Where are the electrons of Cf³⁵⁺?

The californium ion Cf³⁵⁺ has 63 electrons and a fixed nucleus, with H = Σᵢ(−½∇ᵢ² − 98/rᵢ) + W (continuum, nonrelativistic, atomic units), where W sums 1/rᵢⱼ over 1953 pairs. Let n count the electrons within R of the nucleus. Bound ⟨n⟩ in an exact ground state, of energy E, for R = 0.02, 0.069, 0.18, 0.32 and 0.71 bohr.

Bounds are rounded outwards (lower ones down, upper ones up). The gap and percentages come from the printed numbers.

The Hartree–Fock determinant [Kr] 4d¹⁰ 4f¹⁴ 5s² 5p ²P° gives E ≤ −29246. So for any number t, a lower bound L on H + tn gives, in the ground state, t⟨n⟩ ≥ L − E ≥ L + 29246. Smearing the 63 electrons to Gaussians of width s lowers their repulsion, and their difference from a screening charge (charges q shaped like exp(−r²/a²)) has a positive Coulomb energy. Dropping that square gives Onsager's inequality W ≥ Σᵢu(rᵢ) − D, with u(r) = maxₛ[Σq erf(r/√(a² + s²))/r − 1/(√(2π)s)] and D = ΣΣqq′/√(π(a² + a′²)). That leaves independent electrons, whose lowest levels we add up. At t = 0, (q, a) = (1.8, 0.015), (7, 0.045), (17.7, 0.12), (36, 0.29) gives D ≤ 8544.51 (the unrounded sum of self-energies near 86.2, 434, 1042, 1783 and cross terms near 300, 297, 252, 1091, 969, 2291). At a few radii, with one term for each Gaussian and the smeared electron's self-energy last, adding the terms as rounded:

r | best s | u(r) | screened charge 98 − ru
0.01 | 0.011 | 100 + 168 + 165 + 140 − 36 = 537 | 92.6
0.02 | 0.013 | 76 + 159 + 164 + 140 − 31 = 508 | 87.8
0.05 | 0.022 | 35.7 + 117.9 + 155.0 + 138.3 − 18.1 = 428.8 | 76.6
0.1 | 0.036 | 18.0 + 69.0 + 131.2 + 133.8 − 11.1 = 340.9 | 63.9
0.2 | 0.059 | 9.0 + 35.0 + 85.5 + 118.9 − 6.8 = 241.6 | 49.7
0.5 | 0.15 | 3.60 + 14.00 + 35.39 + 69.82 − 2.66 = 120.15 | 37.9
1 | 0.40 | 1.80 + 7.00 + 17.69 + 35.85 − 1.00 = 61.34 | 36.7

Lower bounds on the filled levels of −½∇² − 98/r + u are 1s² −4281.46, 2s² −792.10, 2p⁶ −771.14, 3s² −235.94, 3p⁶ −225.26, 3d¹⁰ −204.94, 4s² −91.11, 4p⁶ −85.95, 4d¹⁰ −76.20, 4f¹⁴ −62.56, 5s² −46.83, 5p −44.47, so E ≥ −21120.69 − 8544.51 ≥ −29666. That gap, 420 or 1.4% of the upper bound's size, gets divided by t, so t can't be small, while a large t distorts the atom.

The term tn is a barrier of radius R for t > 0, which bounds the count from below, and a well for t < 0, which bounds it from above. The screening is refitted each time. The table has the best t tried from a round series, and, if that gives information, a smaller and a larger one.

R | t | L | count
0.02 | 1000 | −27799 | ≥ 1.4
0.02 | 2000 | −26127 | ≥ 1.5
0.02 | 5000 | −22582 | ≥ 1.3
0.02 | −1000 | −31736 | ≤ 2.5
0.02 | −2000 | −34045 | ≤ 2.4
0.02 | −5000 | −43184 | ≤ 2.8
0.069 | 200 | −27755 | ≥ 7.4
0.069 | 500 | −25258 | ≥ 7.9
0.069 | 1000 | −22351 | ≥ 6.8
0.069 | −150 | −31233 | ≤ 13.3
0.069 | −300 | −32931 | ≤ 12.3
0.069 | −700 | −38229 | ≤ 12.9
0.18 | 70 | −27775 | ≥ 21.0
0.18 | 150 | −25839 | ≥ 22.7
0.18 | 300 | −23145 | ≥ 20.3
0.18 | −70 | −31756 | ≤ 35.9
0.18 | −150 | −34464 | ≤ 34.8
0.18 | −300 | −40418 | ≤ 37.3
0.32 | 30 | −28360 | ≥ 29.5
0.32 | 70 | −26874 | ≥ 33.8
0.32 | 150 | −24366 | ≥ 32.5
0.32 | −50 | −32162 | ≤ 58.4
0.32 | −100 | −34886 | ≤ 56.4
0.32 | −200 | −40809 | ≤ 57.9
0.71 | 20 | −28437 | ≥ 40.4
0.71 | 50 | −26702 | ≥ 50.8
0.71 | 100 | −24496 | ≥ 47.5
0.71 | −1000 | −92624 | ≤ 63.4 (no information)

For the barrier of height 500 and radius 0.069, (q, a) = (1.9, 0.016), (4.6, 0.052), (20.4, 0.13), (35.7, 0.31) gives D ≤ 7721.77 and, per electron, the lower bounds 1s² −3846.65, 2s² −575.18, 2p⁶ −491.02, 3s² −195.48, 3d¹⁰ −189.29, 3p⁶ −179.19, 4s² −80.72, 4p⁶ −75.13, 4d¹⁰ −71.49, 4f¹⁴ −66.66, 5s² −43.03, 5p −40.63, so H + tn ≥ −17535.83 − 7721.77 ≥ −25258. Hence ⟨n⟩ ≥ (−25258 + 29246)/500 ≥ 7.9.

For the well of depth 300 and radius 0.069, (q, a) = (1.8, 0.015), (8.9, 0.047), (15.1, 0.11), (36.6, 0.28) gives D ≤ 9037.07 and, per electron, the lower bounds 1s² −4549.35, 2p⁶ −989.78, 2s² −973.32, 3s² −253.67, 3p⁶ −241.36, 3d¹⁰ −237.91, 4s² −95.38, 4p⁶ −89.92, 4d¹⁰ −84.81, 4f¹⁴ −60.98, 5s² −48.40, 5p −45.96, so H + tn ≥ −23893.48 − 9037.07 ≥ −32931. Hence ⟨n⟩ ≤ (−32931 + 29246)/(−300) ≤ 12.3.

Taking the best rows, and that the count lies between 0 and 63:

R | subshells with ⟨r⟩ < R | determinant's count | certified count | enclosed charge 98 − ⟨n⟩
0.02 | 1s | 2.0 | 1.5 to 2.4 | 95.6 to 96.5
0.069 | 1s 2s 2p | 9.9 | 7.9 to 12.3 | 85.7 to 90.1
0.18 | 1s 2s 2p 3s 3p 3d | 27.9 | 22.7 to 34.8 | 63.2 to 75.3
0.32 | 1s 2s 2p 3s 3p 3d 4f | 45.6 | 33.8 to 56.4 | 41.6 to 64.2
0.71 | 1s 2s 2p 3s 3p 3d 4s 4p 4d 4f 5s 5p | 62.0 | 50.8 to 63.0 | 35.0 to 47.2

The intervals span 45%, 44%, 43%, 50% and 20% of the determinant's counts. On average at most 12.2 electrons lie beyond 0.71 bohr.